The order of the levels of a sum of two powers

In the continuum in three dimensions, H = −∇² + V(r) (ħ = 1, mass ½), with V(r) = r + 15√r. A level's label starts with its number of radial nodes plus one. In what order do the lowest levels come, and how short a proof does each step have?

Bounds are rounded outwards (lower ones down, upper ones up), and each staircase's heights away from the curve that it bounds, sometimes with an extra margin. Gaps between levels come from the printed numbers.

At a fixed energy ε, the reduced radial function obeys w″ = Qw, with Q = ℓ(ℓ + 1)/r² + (V − ε). By Sturm's theorem its zeros count the sector's levels below ε, and raising Q can only remove zeros. So a staircase above Q can prove that one level is below ε, and a staircase below Q that the next is above. The table lists consecutive levels from a validated integration, with the running number of states, not counting spin. It then gives the uncertified kinetic energy, the gap to the next level, between the middles of their intervals and relative to the lower one's kinetic energy, a separating ε, and the fewest steps found for the two staircases, with at most 60 each and round radii.

level | E between | states | ⟨T⟩ | gap | ε | steps
1s | 16.753 and 16.754 | 1 | 3.50 | 128% | 19 | 5 + 2
1p | 21.229 and 21.230 | 4 | 4.47 | 56% | 22.5 | 9 + 9
2s | 23.718 and 23.719 | 5 | 5.03 | 20% | 24.2 | 25 + 10
1d | 24.710 and 24.711 | 10 | 5.24 | 38% | 25.7 | 10 + 9
2p | 26.708 and 26.709 | 13 | 5.69 | 16% | 27.2 | 28 + 10
1f | 27.644 and 27.645 | 20 | 5.89 | 18% | 28 | 20 + 18
3s | 28.707 and 28.708 | 21 | 6.14 | 11% | 29 | 55 + 28
2d | 29.355 and 29.356 | 26 | 6.28 | 14% | 29.8 | 27 + 9
1g | 30.220 and 30.221 | 35 | 6.47 | – | – | –

Three of these pairs of staircases are written out below. On a step of height ±k², let a be k times its length. Then y = w′/w becomes k(y + k tanh a)/(k + y tanh a) for +k², and k(y − k tan a)/(k + y tan a) for −k². w starts at zero, and the last step adds a zero if it's entered with y < −k. A wall is an infinitely high step, which starts w at zero or ends the count. Each row gives the radius where a step ends, its height (proved in interval arithmetic), a, the new y and the zeros so far. The proof itself uses unrounded a and y.

For 1p < 22.5, Q = 2/r² − 22.5 + 15√r + r, and a staircase above Q must give at least one zero:
r | height | a | y | zeros
0.205 | wall | – | ∞ | 0
0.38 | 32.09 | 0.9913 | 7.474 | 0
0.56 | 0.98 | 0.1782 | 3.281 | 0
1.05 | −4.26 | 1.011 | −0.004314 | 0
1.3 | −2.91 | 0.4265 | −0.7803 | 0
1.55 | −1.44 | 0.3000 | −1.441 | 0
1.9 | 0.64 | 0.2800 | −2.406 | 0
2.65 | 4.86 | 1.653 | 24.89 | 1
∞ | wall | – | – | 1

For 2s > 22.5, Q = −22.5 + 15√r + r, and a staircase below Q must give at most one zero:
r | height | a | y | zeros
0.18 | −22.6 | 0.8557 | 4.128 | 0
0.38 | −16 | 0.8000 | 0.004763 | 0
0.99 | −12.9 | 2.191 | 5.044 | 1
1.25 | −6.6 | 0.6680 | 1.184 | 1
1.45 | −4.5 | 0.4243 | 0.1801 | 1
1.65 | −3 | 0.3464 | −0.4290 | 1
1.85 | −1.6 | 0.2530 | −0.8287 | 1
2.2 | −0.3 | 0.1917 | −1.324 | 1
∞ | 1.9 | – | k ≈ 1.378 | 1

For 2s < 24.2, Q = −24.2 + 15√r + r, and a staircase above Q must give at least two zeros:
r | height | a | y | zeros
0.205 | −17.2 | 0.8502 | 3.642 | 0
0.285 | −15.9 | 0.3190 | 1.786 | 0
0.37 | −14.7 | 0.3259 | 0.4237 | 0
0.43 | −13.9 | 0.2237 | −0.4138 | 0
0.49 | −13.2 | 0.2180 | −1.250 | 0
0.56 | −12.4 | 0.2465 | −2.346 | 0
0.64 | −11.5 | 0.2713 | −4.072 | 0
0.76 | −10.3 | 0.3851 | −11.06 | 0
1.15 | −6.9 | 1.024 | 2.596 | 1
1.25 | −6.1 | 0.2470 | 1.560 | 1
1.35 | −5.4 | 0.2324 | 0.8713 | 1
1.4 | −5 | 0.1118 | 0.5943 | 1
1.5 | −4.3 | 0.2074 | 0.1490 | 1
1.6 | −3.6 | 0.1897 | −0.2122 | 1
1.65 | −3.2 | 0.08944 | −0.3766 | 1
1.75 | −2.6 | 0.1612 | −0.6641 | 1
1.85 | −1.9 | 0.1378 | −0.9166 | 1
1.95 | −1.3 | 0.1140 | −1.153 | 1
2.05 | −0.6 | 0.07746 | −1.372 | 1
2.2 | 0.3 | 0.08216 | −1.670 | 1
2.35 | 1.2 | 0.1643 | −1.984 | 1
2.6 | 2.6 | 0.4031 | −2.584 | 1
2.85 | 4 | 0.5000 | −4.118 | 1
3.8 | 8.9 | 2.834 | 3.115 | 2
∞ | wall | – | – | 2

For 1d > 24.2, Q = 6/r² − 24.2 + 15√r + r, and a staircase below Q must give no zeros:
r | height | a | y | zeros
0.41 | 21.5 | 1.901 | 4.849 | 0
0.57 | 6.16 | 0.3971 | 3.330 | 0
0.71 | 1.05 | 0.1435 | 2.376 | 0
0.86 | −1.32 | 0.1723 | 1.600 | 0
1.45 | −2.43 | 0.9197 | −0.1900 | 0
1.65 | −1.84 | 0.2713 | −0.5903 | 0
1.85 | −1.08 | 0.2078 | −0.9197 | 0
2.05 | −0.2 | 0.08944 | −1.177 | 0
2.4 | 0.75 | 0.3031 | −1.536 | 0
∞ | 2.47 | – | k ≈ 1.572 | 0

For 1d < 25.7, Q = 6/r² − 25.7 + 15√r + r, and a staircase above Q must give at least one zero:
r | height | a | y | zeros
0.36 | wall | – | ∞ | 0
0.57 | 29.96 | 1.149 | 6.695 | 0
0.75 | 4.67 | 0.3890 | 3.490 | 0
0.93 | −1.29 | 0.2044 | 1.988 | 0
1.45 | −3.33 | 0.9489 | −0.2214 | 0
1.7 | −2.36 | 0.3841 | −0.8944 | 0
1.95 | −1.22 | 0.2761 | −1.567 | 0
2.35 | 0.74 | 0.3441 | −3.231 | 0
3.4 | 5.88 | 2.546 | 2.643 | 1
∞ | wall | – | – | 1

For 2p > 25.7, Q = 2/r² − 25.7 + 15√r + r, and a staircase below Q must give at most one zero:
r | height | a | y | zeros
0.25 | 14.04 | 0.9367 | 5.107 | 0
0.41 | −3.79 | 0.3115 | 2.429 | 0
1.4 | −8.41 | 2.871 | 4.212 | 1
1.65 | −5.54 | 0.5884 | 1.204 | 1
1.85 | −4.05 | 0.4025 | 0.2765 | 1
2.05 | −2.87 | 0.3388 | −0.3030 | 1
2.3 | −1.7 | 0.3260 | −0.8072 | 1
2.65 | −0.28 | 0.1852 | −1.269 | 1
∞ | 1.65 | – | k ≈ 1.285 | 1